Sum-rule bounds on the π polarizability of 3-aminothiophene

3-Aminothiophene, C₄H₅NS, is the planar ring S–CH–C(NH₂)–CH–CH, numbered 1 to 5 in that order, with N6 on C3. The ring atoms lie on a circle in the yz plane, with z pointing from its centre to S1 and numbers increasing from +z towards +y, and outside bonds are radial (120° angles within substituents). It has S1–C2 = 1.73, C2–C3 = 1.40, C3–C4 = 1.43, C4–C5 = 1.38, C5–S1 = 1.71, C3–N6 = 1.38, C–H = 1.09 and N–H = 1.01 Å. Ĥ is the Coulomb Hamiltonian of 8 π electrons (44 more are frozen) in 6 orbitals: π₁² π₂² π₃² π₄² of Hartree–Fock (RHF) in cc-pVDZ, and the 2 virtual π combinations closest to the STO-3G space. Its rounded integrals define a finite-basis problem, not the continuum one. Energies are in Eh, with totals counted from E(RHF) = −606.337 Eh. The Fock levels are π₁ −0.537 (26% on C3), π₂ −0.448 (49% on N6), π₃ −0.327 (36% on C4), π₄ −0.277 (29% on C2), π₅ 0.228 (37% on C5) and π₆ 0.377 (43% on C3). Percentages are uncertified weights of orbitals on atoms and, below, of vectors in excitations i → a of the RHF determinant (only the largest are listed).

ψ is the lowest of 105 ¹A′ states (in Cs). An excited state n, at ω above it, has strength s = |⟨n|Z|ψ⟩|², where Z sums the electrons' coordinates. Bound α_zz = 2Σs/ω, and likewise α_yy, in atomic units, from the sums m_k = Σsωᵏ, which are expectation values in ψ, and a sharp floor under ω. Bounds are rounded outwards. Widths are taken from the printed bounds; other table entries, intermediate steps and diagnostics use unrounded values.

Z takes ψ into 104 excited ¹A′ states, as 32% π₄ → π₅, 27% π₃ → π₅ and 21% π₄ → π₆. The lowest (51% π₄ → π₅) has ω ≥ Δ = 0.280. Both ψ and Δ come from an untimed diagonalization, and are then verified. The sums are m₀ = 4.81364, m₁ = 1.96292, m₂ = 0.843850 and m₃ = 0.387522. Putting every ω at Δ gives Unsöld's α_zz ≤ 2m₀/Δ = 9.6273/0.280 ≈ 34.4. The mean is a₁ = m₁/m₀ = 0.40778, so by convexity α_zz ≥ 9.6273/0.40778 ≈ 23.6. With the variance b₁² = m₂/m₀ − a₁² ≈ 0.00902, the worst case is a 2×2 matrix with elements a₁, b₁ and a* that has one level at Δ. That needs a* = 0.280 + 0.00902/(0.40778 − 0.280) ≈ 0.3506, so α_zz ≤ 9.6273/(0.40778 − 0.00902/0.3506) ≈ 25.2. From m₃ the true element is a₂ ≈ 0.5924, and 9.6273/(0.40778 − 0.00902/0.5924) ≈ 24.52 is a lower bound again. In general the sums through m_2k fix k Lanczos steps, and α_zz = 2m₀/(a₁ − b₁²/(a₂ − b₂²/…)). As the derivatives of 1/ω alternate in sign, this is too low when cut off after a_k (Gauss), and too high when closed by the a* that puts a pole at Δ (Radau):
k | a_k | b_k | a* | α_zz ≥ | ≤ | width/middle
1 | 0.4078 | 0.09496 | 0.3506 | 23.6 | 25.2 | 6.6%
2 | 0.5924 | 0.2983 | 0.6479 | 24.52 | 24.82 | 1.2%
3 | 0.9215 | 0.3851 | 0.8221 | 24.710 | 24.769 | 0.24%
4 | 1.147 | 0.4112 | 0.8007 | 24.748 | 24.760 | 0.048%
5 | 1.113 | 0.5747 | 1.337 | 24.7559 | 24.7586 | 0.011%

The 5 steps take 0.1 ms. At k = 2, Gauss puts the rounded strengths 4.085 at 0.368 and 0.729 at 0.633, and Radau 1.203 at 0.280, 3.537 at 0.440 and 0.074 at 0.928. The uncertified spectrum's main lines are 0.937 at 0.280 (51% π₄ → π₅), 2.31 at 0.397 (30% π₄ → π₆) and 0.673 at 0.514 (40% π₁ → π₅). Radau's pole at Δ gives 35% of its bound, and the real level 27% of α_zz. The upper side has 19% of the unrounded slack. The oscillator strengths sum to 2m₁ = 3.93, against 8 active electrons.

Y takes ψ into 104 excited ¹A′ states, as 32% π₃ → π₅, 23% π₄ → π₅ and 14% π₄ → π₆. The lowest (51% π₄ → π₅) has ω ≥ Δ = 0.280. Here m₀ = 3.210, so α_yy ≤ 6.419/0.280 ≈ 23.0, and then:
k | a_k | b_k | a* | α_yy ≥ | ≤ | width/middle
1 | 0.4302 | 0.07641 | 0.3189 | 14.92 | 15.59 | 4.4%
2 | 0.7666 | 0.3333 | 0.5281 | 15.18 | 15.30 | 0.79%
3 | 0.8777 | 0.3732 | 0.6784 | 15.243 | 15.265 | 0.14%

By each table's last row, the difference α_zz − α_yy lies in [9.4909, 9.5156], and its sign is settled at k = 1. At a frequency ν < 0.280, 2/ω becomes 1/(ω − ν) + 1/(ω + ν). At k = 5, the ν² coefficient of α_zz lies in [187.30, 187.83], and α_zz(ν) in:
ν | k = 1 | k = 2 | k = 5
0.084 | [24.6, 26.9] | [25.78, 26.28] | [26.1669, 26.1749]
0.17 | [28.5, 34.3] | [30.7, 32.7] | [32.153, 32.241]
0.25 | [37.8, 78.2] | [44.0, 66.3] | [56.9, 61.4]